Can H₈⁷⁺ as a piece of the diamond lattice hold together at any size?

Nuclei 1–8, each of charge 1, are fixed at (0,1,3), (1,0,2), (1,2,0), (2,1,1), (3,2,2), (4,1,3), (4,3,1) and (5,0,2), in units of a/√3. An electron in ℝ³, at distances r₁, …, r₈ from them, has H = −½Δ − 1/r₁ − … − 1/r₈ in atomic units. Does its ground energy E(a), plus the nuclear repulsion, ever fall below hydrogen's −0.5? If the charges are multiplied by t, below which t* does some size fall under the scaled atom's −0.5t²?

Bounds are rounded outwards (lower ones down, upper ones up), with coefficients of −1/a² rounded up and sizes after "up to" rounded down. The gap comes from the printed bounds.

The point group C₂ makes the sites within {1,8}, {2,6}, {3,7} and {4,5} equivalent. The repulsion is u/a with u = 7/1 + 8/1.63 + 6/1.91 + 2/2.31 + 2/2.52 + 2/2.83 + 1/3, which with exact distances is between 17.7 and 17.8. So H₈⁷⁺ can be bound only where B = a(−0.5 − E) exceeds u.

Large a. For any vector field F, ‖∇ψ + Fψ‖² ≥ 0 shows that E is above the least value of W = potential + ½div F − ½F². Take F radial, of size Z(1 − r²/(0.5a)²), within 0.5a of each nucleus Z, and zero elsewhere. There the other charges Z′, at distances xa, attract by at most Φ/a + Gr/a², with Φ = Σ Z′/x and G = Σ Z′/(x(x − 0.5)). So W ≥ −Z²/2 − Φ/a − Gr/a² + (Z²r²/2 − 2Zr)/(0.5a)². Minimizing over r leaves −Z²/2 − Φ/a − (2 + 0.25G/Z)²/(0.5a²). Outside, W is harmonic, and it jumps up on leaving a sphere, so it is no lower. With exact distances and Φ and G rounded up, E is above the least of these:
site 1: Φ = 1/1 + 1/1.63 + 2/1.91 + 1/2.31 + 1/2.83 + 1/3 ≈ 3.78 and G = 1/(1×0.5) + 1/(1.63×1.13) + 2/(1.91×1.41) + 1/(2.31×1.81) + 1/(2.83×2.33) + 1/(3×2.5) ≈ 3.81, giving −0.5 − 3.78/a − 17.5/a²;
site 2: Φ = 2/1 + 2/1.63 + 1/1.91 + 1/2.31 + 1/2.52 ≈ 4.58 and G = 2/(1×0.5) + 2/(1.63×1.13) + 1/(1.91×1.41) + 1/(2.31×1.81) + 1/(2.52×2.02) ≈ 5.89, giving −0.5 − 4.58/a − 24.2/a²;
site 3: Φ = 1/1 + 2/1.63 + 2/1.91 + 1/2.52 + 1/2.83 ≈ 4.03 and G = 1/(1×0.5) + 2/(1.63×1.13) + 2/(1.91×1.41) + 1/(2.52×2.02) + 1/(2.83×2.33) ≈ 4.17, giving −0.5 − 4.03/a − 18.6/a²;
site 4: Φ = 3/1 + 3/1.63 + 1/1.91 ≈ 5.36 and G = 3/(1×0.5) + 3/(1.63×1.13) + 1/(1.91×1.41) ≈ 8, giving −0.5 − 5.36/a − 32/a².

Small a. E rises with a (Lieb–Simon) from the united atom's −32, so B ≤ u up to a = 17.7/31.5 ≥ 0.56. Birman–Schwinger floors carry that on. They keep 2 shells of Sturmians a site, and overstate the attraction by giving all later shells the next one's strength, 1/3:
E(0.56) ≥ −9.27 covers a ≤ 17.7/8.77, so up to 2.
E(2) ≥ −5.61 covers a ≤ 17.7/5.11, so up to 3.4.
From 3.4 on, the large-a formula gives B ≤ 14.8 ≤ 17.7. So no size of this H₈⁷⁺ is bound. With 1 shell the steps only get to 1.8. It takes 2 steps with 2 shells (30 ms) and 2 steps with 3 shells (50 ms).

Charges times t, at size a/t, have t² times the energy and t³ times the repulsion, so t* = sup B/u. (Below it the cluster beats one atom and bare nuclei, though it may still break up in other ways.) The floors below use 8 shells, or where starred Neumann bracketing with a sphere around each nucleus. Between rows E rises, and a²E lies above its chord, being a minimum of functions linear in a. That gives a ceiling on B throughout the stretch from the row before. The last column, from Gaussians, is uncertified.
a | E ≥ | B ≤ | B ≤, throughout | B ≈
0.5 | −9.613 | 4.56 | 4.81 | 4.55
1 | −5.769 | 5.27 | 5.27 | 5.26
1.5 | −4.190 | 5.54 | 5.54 | 5.52
2 | −3.325 | 5.65 | 5.65 | 5.62
2.5 | −2.781 | 5.71 | 5.71 | 5.65
3 | −2.412 | 5.74 | 5.74 | 5.64
4 | −1.966 | 5.87 | 5.87 | 5.58
5 | −1.751 | 6.26 | 6.26 | 5.50
6 | −1.657 | 6.95 | 6.95 | 5.44
8 | −1.590* | 8.72 | 8.72 | 5.38
10 | −1.326* | 8.26 | 8.72 | 5.37
Beyond 10, the large-a formula gives B ≤ 8.56. At a = 2 a Sturmian trial function has E ≤ −3.289, so B reaches 5.57. The ceiling 8.72 comes from 8 ≤ a ≤ 10, where B is really about 5.37, so most of the slack there is in the floors. So 5.57/17.8 ≤ t* ≤ 8.72/17.7, or t* is in [0.312, 0.493], a gap of 58% of the lower end.